The transverse-field Ising model on a 10-site fragment of the face-centred cubic lattice, at Γ = 2

With Pauli matrices on 10 sites, H = C − Γ Σ Xᵢ and C = Σ J ZᵢZⱼ over 15 bonds:
J = 2 on 5–9, 6–10
J = 1 on 1–4, 2–7, 3–8, 4–5, 6–7
J = −1 on 1–5, 2–6, 3–4, 3–7, 4–8, 4–9, 7–8, 7–10
Bound the lowest energy E₀.

Bounds are rounded outwards (lower ones down, upper ones up), and the values g(b) are rounded down before they are summed. Errors come from the printed bounds.

C is least, −15, in 2 configurations, such as {1,2,5,6} down, which frustrates 3–8. So −15 − 10×2 = −35 ≤ E₀ ≤ −20, the energy with every X = 1. Give each site half of its bonds' energy, of size at most ½Σ|J|. Xᵢ anticommutes with that, so E₀ ≥ −2×√(2² + 1²) − 4×√(2² + 1.5²) − 2×√(2² + 2²) − 2×√(2² + 2.5²) ≥ −26.533.

No off-diagonal element is positive, so E₀ ≥ min Hψ/ψ over configurations, for any ψ > 0 (Barta). Take ψ = r^(C/2) with r = 0.793. If flipping site i raises C by 2bᵢ, then Hψ/ψ = Σ g(bᵢ) with g(b) = −b/2 − 2×0.793ᵇ, which is at least −3.128 at b = 5, −2.791 at 4, −2.498 at 3, −2.258 at 2, −2.086 at 1, −2 at 0, −2.023 at −1, −2.181 at −2, −2.511 at −3, −3.058 at −4, −3.878 at −5. The worst configuration at each value of C:
C | configurations | down spins of the worst | Hψ/ψ
−15 | 2 | {1,2,5,6} | 2g(5) + 2g(4) + 2g(3) + 2g(2) + 2g(1) ≥ −25.522
−13 | 8 | {1,2,3,5,6} | 2g(4) + 5g(3) + 2g(2) + g(−1) ≥ −24.611
−11 | 8 | {2,4,6,9} | g(5) + 2g(4) + 2g(3) + 2g(2) + g(1) + 2g(−1) ≥ −24.354
−9 | 28 | {1,2,5,6,9} | g(5) + g(4) + 2g(3) + 2g(2) + 2g(1) + g(0) + g(−3) ≥ −24.114
−7 | 68 | {1,2,5} | g(5) + g(4) + 2g(3) + g(2) + 2g(1) + g(0) + g(−1) + g(−4) ≥ −24.426
−5 | 80 | {1,2,4,5,6} | g(5) + g(4) + g(3) + 2g(2) + g(1) + g(0) + 2g(−1) + g(−5) ≥ −24.943
−3 | 114 | {2,4,5,6,9} | g(5) + g(4) + g(3) + g(2) + g(0) + 4g(−1) + g(−4) ≥ −23.825
−1 | 176 | {2,4,6,7,9} | g(4) + g(3) + 2g(2) + 2g(1) + g(0) + 2g(−3) + g(−5) ≥ −24.877
1 | 194 | {1,2,3,5,8} | g(4) + g(3) + g(2) + g(1) + g(0) + 2g(−1) + 2g(−3) + g(−4) ≥ −23.759
3 | 160 | {1,2,4,6,7,9} | g(3) + 2g(2) + g(1) + g(0) + g(−1) + g(−2) + 2g(−3) + g(−5) ≥ −24.204
5 | 100 | {1,2,4,5,6,7} | 2g(2) + 2g(1) + 2g(0) + 2g(−3) + 2g(−5) ≥ −25.466
7 | 52 | {2,4,5,6,7,9} | g(2) + g(1) + 2g(0) + 2g(−1) + 2g(−3) + g(−4) + g(−5) ≥ −24.348
9 | 24 | {1,2,4,5,7} | g(2) + g(1) + g(0) + 2g(−2) + 4g(−3) + g(−5) ≥ −24.628
11 | 8 | {2,4,5,7,9} | g(0) + 2g(−1) + 2g(−2) + 4g(−3) + g(−4) ≥ −23.51
13 | 2 | {1,2,4,7} | 4g(−2) + 6g(−3) ≥ −23.79
So Barta's bound is E₀ ≥ −25.522.

The eigenvector certifies −23.26517 ≤ E₀ ≤ −23.26516. It has mean X ≈ 0.80, and weight ≈ 0.10 on the 2 minima of C. Optimized Barta and Rayleigh bounds, with sizes counted after symmetry, and errors from that upper end relative to the 3.26516 that it gains below −20:
  log ψ ∝ C (1 parameter): −25.505 (69%) and −23.127 (4.2%)
  a weight per bond (7 parameters): −24.462 (37%) and −23.169 (2.9%)
  + ZᵢZⱼ at distance 2 (12 parameters): −23.799 (16%) and −23.245 (0.62%)
  + all ZᵢZⱼ (21 parameters): −23.690 (13%) and −23.2571 (0.25%)
  + any function of each bᵢ (26 parameters, 0.1 s): −23.389 (3.8%) and −23.2634 (0.054%)
Minimizing ⟨H⟩ subject only to ⟨O†O⟩ ≥ 0 needs no enumeration. It gives −23.599 (10%; 68 moments) with O spanned by 1 and single Paulis, −23.599 (10%; 144 moments) with bond ZZ too and −23.278 (0.39%; 857 moments, 0.6 s) with all bond strings.

The two simple lower bounds at other fields, each retuned, with wC shared out among the sites and the rest bounded by C's minimum:
Γ | w | anticommutation ≥ | r | Barta ≥ | E₀ ≤
0.25 | 0.3 | −16.23 | 0.503 | −15.49 | −15.14
1 | 1 | −19.90 | 0.686 | −18.71 | −17.10
3 | 1 | −34.77 | 0.849 | −33.86 | −32.00
10 | 1 | −101.56 | 0.9506 | −101.14 | −100.54